The critical coupling of a confined well on the line

(a) A particle on the line is kept in |x| < 1, with ∂ψ/∂n = −4ψ at |x| = 1. It has H = p² − λv, with ħ = 1 and v = 2 − |x|. Enclose the coupling λ₁ above which it has a negative level.
(b) As in (a), with v = 2 − x².
(c) As in (a), with v = 2 − |x|³.

Bounds are rounded outwards (lower ones down, upper ones up), and β is rounded up. Gaps and percentages come from the rounded numbers as printed.

(a) The lowest state f is even, so work on 0 < x < 1. The wall sets f′(1) = −4f(1). Let G invert f ↦ −f″; here Gxⁿ = ((n + 6)/4 − xⁿ⁺²)/((n + 1)(n + 2)). Then 1/λ₁ is the top eigenvalue of the positive Birman–Schwinger operator K = Gv. The trace of K is (Gv)(0) = 3/2 − 7/24 = 29/24, so λ₁ ≥ 24/29 > 0.8275.

For f > 0 and g = Kf, −g″ = vf, so Barta's inequality and the Rayleigh quotient of g give inf f/g ≤ λ₁ ≤ ∫vfg/∫vg². Integrals use ∫xⁿ = 1/(n + 1) with the weight.

With f = 1, vf = 2 − x and g = (1/24)h, where h = 29 − 24x² + 4x³.
  (29 − 24x² + 4x³)(f/g − 24/29) = 576x²/29 − 96x³/29 = x²(576/29 − 96x/29) ≥ 0
  ∫vfh = 58 − 29/2 − 16 + 8 − 4/5 = 347/10
  ∫vh² = 1682 − 841/2 − 928 + 464 + 184 − 160 + 32 − 2 = 1703/2
So λ₁ ≥ 24/29 > 0.8275 and λ₁ ≤ 24·(347/10)/(1703/2) = 8328/8515 < 0.9781.

By the trace, K's other eigenvalues are at most 29/24 − 8515/8328 ≤ 0.19 = β. This f has ∫vf² = 2 − 1/2 = 3/2, and Temple's inequality for K gives λ₁ ≥ (∫vfg − β∫vf²)/(∫vg² − β∫vfg) = (347/240 − 0.19·(3/2))/(1703/1152 − 0.19·(347/240)) > 0.9644.

So 0.9644 ≤ λ₁ ≤ 0.9781, a gap of 1.4% of λ₁ itself. Numerically (uncertified) λ₁ ≈ 0.97328. On the same scale the lower bounds 0.8275, 0.8275 and 0.9644 miss it by 15%, 15% and 0.91%, and the upper by 0.50%.

(b) The trace of K is (Gv)(0) = 3/2 − 1/6 = 4/3, so λ₁ ≥ 3/4 = 0.75.

With f = 1, vf = 2 − x² and g = (1/12)h, where h = 16 − 12x² + x⁴.
  (4 + 2x − x²)(4 − 2x − x²)(f/g − 3/4) = 9x² − 3x⁴/4 = x²(9 − 3x²/4) ≥ 0
  ∫vfh = 32 − 40/3 + 14/5 − 1/7 = 2239/105
  ∫vh² = 512 − 1024/3 + 736/5 − 32 + 26/9 − 1/11 = 142889/495
So λ₁ ≥ 3/4 = 0.75 and λ₁ ≤ 12·(2239/105)/(142889/495) < 0.8865.

By the trace, K's other eigenvalues are at most 4/3 − 1000223/886644 ≤ 0.21 = β. This f has ∫vf² = 2 − 1/3 = 5/3, and Temple's inequality for K gives λ₁ ≥ (∫vfg − β∫vf²)/(∫vg² − β∫vfg) = (2239/1260 − 0.21·(5/3))/(142889/71280 − 0.21·(2239/1260)) > 0.8746.

So 0.8746 ≤ λ₁ ≤ 0.8865, a gap of 1.3% of λ₁ itself. Numerically (uncertified) λ₁ ≈ 0.88235. On the same scale the lower bounds 0.7500, 0.7500 and 0.8746 miss it by 15%, 15% and 0.88%, and the upper by 0.47%.

(c) The trace of K is (Gv)(0) = 3/2 − 9/80 = 111/80, so λ₁ ≥ 80/111 > 0.7207.

With f = 1, vf = 2 − x³ and g = (1/80)h, where h = 111 − 80x² + 4x⁵.
  (111 − 80x² + 4x⁵)(f/g − 18/25) = 2/25 + 288x²/5 − 72x⁵/25 = x²(1 − x)(72/25 + 72x/25 + 72x²/25) + 1368x²/25 + 2/25 ≥ 0
  ∫vfh = 222 − 160/3 − 111/4 + 44/3 − 4/9 = 5585/36
  ∫vh² = 24642 − 11840 − 12321/4 + 2560 + 3256 − 960 − 296/3 + 672/11 − 8/7 = 13434065/924
So λ₁ ≥ 18/25 = 0.72 and λ₁ ≤ 80·(5585/36)/(13434065/924) < 0.8537.

By the trace, K's other eigenvalues are at most 111/80 − 8060439/6880720 ≤ 0.22 = β. This f has ∫vf² = 2 − 1/4 = 7/4, and Temple's inequality for K gives λ₁ ≥ (∫vfg − β∫vf²)/(∫vg² − β∫vfg) = (1117/576 − 0.22·(7/4))/(2686813/1182720 − 0.22·(1117/576)) > 0.8423.

So 0.8423 ≤ λ₁ ≤ 0.8537, a gap of 1.3% of λ₁ itself. Numerically (uncertified) λ₁ ≈ 0.84968. On the same scale the lower bounds 0.7207, 0.7200 and 0.8423 miss it by 15%, 15% and 0.87%, and the upper by 0.47%.